Charge transfer with five strictly correlated electrons on 11 sites of a simple cubic lattice

A finite lattice model has five electrons, at most one per site. The sites are A (0,0,0), B (1,0,0), C (2,0,0), D (1,1,0), E (2,1,0), F (1,2,0), G (0,0,1), H (1,0,1), J (2,0,1), K (1,1,1), L (2,1,1). The screened pair energy 200 exp(−r/2)/r is rounded to w = 121, 70, 49, 37, 29, 24 at squared distances r² = 1, 2, 3, 4, 5, 6. For 0 ≤ x ≤ 0.9 the mean occupations are ρ = A x, B 0.6, C 0.4, D 0.9 − x, E 0.5, F 0.3, G x, H 0.9 − x, J 0.1 + x, K 0.9 − x, L 0.4. A plan is a mixture of configurations (lists of occupied sites) with these means, and V(x) is the least mean repulsion of any plan.

The pair energies are
    B   C   D   E   F   G   H   J   K   L
A 121  37  70  29  29 121  70  29  49  24
B     121 121  70  37  70 121  70  70  49
C          70 121  29  29  70 121  49  70
D             121 121  49  70  49 121  70
E                  70  24  49  70  70 121
F                      24  29  24  70  49
G                         121  37  70  29
H                             121 121  70
J                                  70 121
K                                     121

Lower bounds. For a potential u on the sites, let c be the least of repulsion minus summed u over the 462 configurations. Averaging over a plan gives V(x) ≥ c + Σ u_i ρ_i(x), a line of slope u_A + u_G + u_J − u_D − u_H − u_K. Each u below is optimal at the stated x, and a configuration that attains c is in brackets.
1. At x = 0, u = (0, 198, 109, 254, 122, 27, 17, 211, 109, 211, 109) has c = 621 − 683 = −62 (ACDHL) and Σuρ = 894.4 − 550x, so V ≥ 832.4 − 550x.
2. At x = 0.9, u = (145, 188, 151, 132, 124, 0, 102, 145, 184, 109, 138) has c = 641 − 743 = −102 (ABEGJ) and Σuρ = 656.2 + 45x, so V ≥ 554.2 + 45x.
3. Lines 1 and 2 cross at x ≈ 0.47, where u = (27, 216, 73, 185, 79, 0, 0, 132, 46, 125, 49) has c = 648 − 493 = 155 (ABEJK) and Σuρ = 620.3 − 369x, so V ≥ 775.3 − 369x.
4. Lines 1 and 3 cross at x ≈ 0.32, where u = (0, 191, 102, 238, 132, 27, 27, 161, 75, 178, 102) has c = 621 − 603 = 18 (ACDHL) and Σuρ = 797.1 − 475x, so V ≥ 815.1 − 475x.
5. Lines 2 and 3 cross at x ≈ 0.53, where u = (145, 200, 106, 144, 79, 0, 118, 170, 136, 125, 93) has c = 641 − 678 = −37 (ABEGJ) and Σuρ = 647.8 − 40x, so V ≥ 610.8 − 40x.
6. Lines 1 and 4 cross at x ≈ 0.23, where u = (0, 178, 115, 238, 132, 27, 27, 181, 95, 211, 109) has c = 621 − 643 = −22 (ACDHL) and Σuρ = 847 − 508x, so V ≥ 825 − 508x.
7. Lines 3 and 4 cross at x ≈ 0.38, where u = (0, 189, 100, 212, 106, 27, 27, 159, 73, 152, 76) has c = 621 − 547 = 74 (ACDHL) and Σuρ = 722.9 − 423x, so V ≥ 796.9 − 423x.
8. Lines 2 and 5 cross at x ≈ 0.67, where u = (145, 200, 163, 144, 136, 0, 118, 170, 193, 125, 150) has c = 641 − 792 = −151 (ABEGJ) and Σuρ = 727.6 + 17x, so V ≥ 576.6 + 17x.
9. Lines 1 and 6 cross at x ≈ 0.18, where u = (0, 178, 99, 254, 132, 27, 27, 208, 106, 211, 109) has c = 621 − 670 = −49 (ACDHL) and Σuρ = 880.4 − 540x, so V ≥ 831.4 − 540x.

Upper bounds. At both ends, and wherever the highest line changes, a plan attains it:
x = 0: 0.3 BDEHK + 0.3 CDHKL + 0.1 BDEJK + 0.1 BDFHL + 0.1 BEFHK + 0.1 CDFHK costs 0.3·934 + 0.3·832 + 0.1·832 + 0.1·737 + 0.1·707 + 0.1·750 = 832.4.
Lines 1 and 9, x = 1/10 = 0.1: 0.2 BDEHK + 0.2 BEFHK + 0.2 CDHKL + 0.1 ACDHL + 0.1 BDEJK + 0.1 BDGJK + 0.1 CDFHL costs 0.2·934 + 0.2·707 + 0.2·832 + 0.1·621 + 0.1·832 + 0.1·727 + 0.1·648 = 777.4.
Lines 9 and 6, x = 6.4/32 = 0.2: 0.3 BEFHK + 0.2 ACDHL + 0.2 BDEJK + 0.1 BDGJK + 0.1 CDGHL + 0.1 CDHKL costs 0.3·707 + 0.2·621 + 0.2·832 + 0.1·727 + 0.1·648 + 0.1·832 = 723.4.
Lines 6 and 4, x = 9.9/33 = 0.3: 0.3 ACDHL + 0.2 BEFHK + 0.2 BEGJK + 0.1 BDEJK + 0.1 BDGJK + 0.1 CDFHL costs 0.3·621 + 0.2·707 + 0.2·621 + 0.1·832 + 0.1·727 + 0.1·648 = 672.6.
Lines 4 and 7, x = 18.2/52 = 0.35: 0.35 ACDHL + 0.2 BEGJK + 0.15 BEFHK + 0.1 BDGJK + 0.1 BEFJK + 0.05 BDEGJ + 0.05 CDFHL costs 0.35·621 + 0.2·621 + 0.15·707 + 0.1·727 + 0.1·621 + 0.05·681 + 0.05·648 = 648.85.
Lines 7 and 3, x = 21.6/54 = 0.4: 0.4 ACDHL + 0.3 BEGJK + 0.1 BDFGJ + 0.1 BEFHK + 0.1 BEFJK costs 0.4·621 + 0.3·621 + 0.1·602 + 0.1·707 + 0.1·621 = 627.7.
Lines 3 and 5, x = 164.5/329 = 0.5: 0.4 ACDHL + 0.2 BEFGJ + 0.2 BEGJK + 0.1 ABEJK + 0.1 BFGJK costs 0.4·621 + 0.2·496 + 0.2·621 + 0.1·648 + 0.1·542 = 590.8.
Lines 5 and 8, x = 34.2/57 = 0.6: 0.2 ACDHL + 0.2 BEGJK + 0.1 ABEGJ + 0.1 ABEJK + 0.1 ACDGJ + 0.1 ACFHL + 0.1 BEFGJ + 0.1 BFGJL costs 0.2·621 + 0.2·621 + 0.1·641 + 0.1·648 + 0.1·612 + 0.1·477 + 0.1·496 + 0.1·510 = 586.8.
Lines 8 and 2, x = 22.4/28 = 0.8: 0.3 ABEGJ + 0.2 ACGJL + 0.1 ABEJK + 0.1 ACDGJ + 0.1 ACFHL + 0.1 BEFGJ + 0.1 BFGJL costs 0.3·641 + 0.2·618 + 0.1·648 + 0.1·612 + 0.1·477 + 0.1·496 + 0.1·510 = 590.2.
x = 0.9: 0.4 ABEGJ + 0.3 ACGJL + 0.1 ABFJL + 0.1 ACFGJ + 0.1 BEFGJ costs 0.4·641 + 0.3·618 + 0.1·553 + 0.1·480 + 0.1·496 = 594.7.
Mixing neighbouring plans attains it in between, so V is exact throughout. Its greatest sag below its end-to-end chord is 109.54, and relative to that the largest gap was 25% with 2 lines, 10% with 3 or 4, 3.4% with 5 to 7 and 0.70% with 8.

At a kink two potentials are optimal, so their difference stops a combination of counts n from fluctuating:
x | slope | in every optimal plan
0.1 | −550 → −540 | 10n(EG) − 3n(HJ) − 10n(C) − 20n(B) = −13, and also n(CEG) = 1
0.2 | −540 → −508 | 16n(C) − 11n(J) − 16n(D) − 27n(H) = −27
0.3 | −508 → −475 | 13n(B) − 7n(L) − 13n(C) − 20n(HJ) − 33n(K) = −40, and also n(CK) = 1
0.35 | −475 → −423 | 13n(AFG) + 12n(BCHJ) = 37
0.4 | −423 → −369 | n(AB) = 1
0.5 | −369 → −40 | 118n(AG) + 90n(J) + 44n(L) + 38n(H) + 33n(C) − 16n(B) − 41n(D) = 192, and also n(AG) = 1
0.6 | −40 → 17 | n(CEJL) = 2
0.8 | 17 → 45 | 12n(AF) + 3n(J) − 4n(GK) − 13n(H) = 11, and also n(AFJ) = 2
For any bias b between −369 and −40, V(x) − bx is least at x = 0.5.